Sums of squares for the Ising chain with a Dzyaloshinskii–Moriya term

Each site n ∈ ℤ has a spin ½, with Pauli matrices Xₙ, Yₙ, Zₙ, and

H = Σₙ [−XₙXₙ₊₁ + ZₙXₙ₊₁ − XₙZₙ₊₁ − 0.75 Zₙ].

Bound the ground-state energy per site, e, by writing H as a constant plus squares.

Bounds are rounded outwards (lower ones down, upper ones up). Gaps come from the printed numbers, unless stated otherwise.

Term by term, e ≥ −3.75. Anticommuting terms do better, with a term shared among its translates where that helps: (−X₁X₂ + Z₁X₂ − 0.75Z₂)² = 2.5625 and (−0.5X₁Z₂ − 0.5X₂Z₃)² = 0.5, so e ≥ −√2.5625 − √0.5 ≥ −2.308.

A square A†A has a nonnegative mean, and a Pauli string's lies in [−1, 1]. Write ≃ for equality once summed over translates.
A = 12 − 6Z₂ + 3iY₃ − X₁X₂ + 7Z₁X₂ + 9Z₂X₃ has A†A = 320 − 144Z₂ − 108X₃ − 24X₁X₂ + 168Z₁X₂ + 216Z₂X₃ − 54Z₂Z₃ ≃ 320 − 108X₁ − 144Z₁ − 24X₁X₂ + 384Z₁X₂ − 54Z₁Z₂.
B = 12 − 5Z₂ − 4iY₃ − 4X₁X₂ − 8X₁Z₂ − 6X₂X₃ + 3Z₂X₃ has B†B = 310 + 80X₁ − 120Z₂ − 30X₃ − 96X₁X₂ − 192X₁Z₂ − 144X₂X₃ − 48X₂Z₃ + 72Z₂X₃ + 24Z₂Z₃ ≃ 310 + 50X₁ − 120Z₁ − 240X₁X₂ − 240X₁Z₂ + 72Z₁X₂ + 24Z₁Z₂.
The summand of H is then ≃ 0.00186 A†A + 0.00398 B†B − 1.829 + 0.00188 X₁ − 0.00456 Z₁ − 0.00016 X₁X₂ − 0.0448 X₁Z₂ − 0.0008 Z₁X₂ + 0.00492 Z₁Z₂, so e ≥ −1.88612, after subtracting the sizes of the leftover strings.

A better choice:
C = 3X₂ + 3Z₂ + X₃ − 3Z₃ + iX₁Y₂ + 3iZ₁Y₂ has C†C = 38 + 6X₁X₂ − 6X₁Z₂ + 18Z₁X₂ − 18Z₁Z₂ + 6X₂X₃ − 18X₂Z₃ + 6Z₂X₃ − 18Z₂Z₃ ≃ 38 + 12X₁X₂ − 24X₁Z₂ + 24Z₁X₂ − 36Z₁Z₂.
D = 5 + 10X₂ − 6Z₂ − 8X₃ − 5Z₃ + 8iX₁Y₂ + 4Z₂X₃ has D†D = 330 + 100X₂ − 124Z₂ − 128X₃ − 50Z₃ − 96X₁X₂ − 160X₁Z₂ − 160X₂X₃ − 100X₂Z₃ + 136Z₂X₃ + 60Z₂Z₃ + 64X₁X₂X₃ ≃ 330 − 28X₁ − 174Z₁ − 256X₁X₂ − 260X₁Z₂ + 136Z₁X₂ + 60Z₁Z₂ + 64X₁X₂X₃.
E = 5 + 8X₁ − 5Z₁ − 10X₂ − 6Z₂ − 4X₁Z₂ + 8iY₂X₃ has E†E = 330 + 128X₁ − 50Z₁ − 100X₂ − 124Z₂ − 160X₁X₂ − 136X₁Z₂ + 100Z₁X₂ + 60Z₁Z₂ − 96X₂X₃ + 160Z₂X₃ − 64X₁X₂X₃ ≃ 330 + 28X₁ − 174Z₁ − 256X₁X₂ − 136X₁Z₂ + 260Z₁X₂ + 60Z₁Z₂ − 64X₁X₂X₃.
The summand of H is then ≃ 0.0068 C†C + 0.00211 D†D + 0.00211 E†E − 1.651 − 0.01572 Z₁ − 0.00128 X₁X₂ − 0.00124 X₁Z₂ + 0.00124 Z₁X₂ − 0.0084 Z₁Z₂, so e ≥ −1.67888, after subtracting the sizes of the leftover strings.

Matrix-product states of bond dimension χ give e ≤ −1.475 (χ = 2), −1.496 (χ = 4), −1.500 (χ = 8) and −1.501 (χ = 16 to 32). From its unrounded means, the best has ⟨C†C⟩ = 6.1, ⟨D†D⟩ = 27.3 and ⟨E†E⟩ = 27.3. With their weights these contribute 0.041 + 0.058 + 0.058 = 0.157 to its excess of about 0.178 over −1.67888, and the leftover strings the rest. The best product state found has −1.224, which puts the correlation energy at about 0.277. Gaps to −1.501 below are fractions of that.

A semidefinite program finds the best squares built from all strings, of limited length, in a window of sites, with leftover terms of H bounded by their size:

most factors | most sites spanned | window | strings | e ≥ | gap | time
1 | 1 | 4 | 13 | −2.303 | 290% | 0.02 s
1 | 1 | 12 | 37 | −2.303 | 290% | 0.04 s
2 | 2 | 4 | 40 | −1.618 | 42% | 0.04 s
2 | 2 | 10 | 112 | −1.558 | 21% | 0.5 s
2 | 3 | 6 | 100 | −1.558 | 21% | 0.3 s
3 | 3 | 4 | 112 | −1.616 | 42% | 0.2 s
3 | 3 | 6 | 208 | −1.550 | 18% | 3 s
2 | 3 | 10 | 184 | −1.538 | 13% | 3 s

So −1.538 ≤ e ≤ −1.501. The lower bound comes from the row (2, 3, 10), by a separate certificate that is not printed. The row (2, 3, 6) falls from −1.558 to −1.568 when the squares may not use Xₙ anywhere, −1.562 without Yₙ, −1.560 without Zₙ, −1.560 without XₙXₙ₊₁, −1.559 without the identity and −1.559 without YₙYₙ₊₁. Dropping XₙZₙ₊₁ or ZₙXₙ₊₁ alone widens its unrounded gap by under 2%. Other strings, which it uses no more than these, were not tested.

uncertified mean | best row's optimum | trial state
XₙXₙ₊₁ | 0.348 | 0.336
ZₙXₙ₊₁ | −0.535 | −0.515
XₙZₙ₊₁ | 0.535 | 0.515
Zₙ | 0.161 | 0.181
Xₙ | 0.000 | 0.000
ZₙZₙ₊₁ | 0.304 | 0.312
XₙXₙ₊₁Xₙ₊₂ | 0.000 | 0.000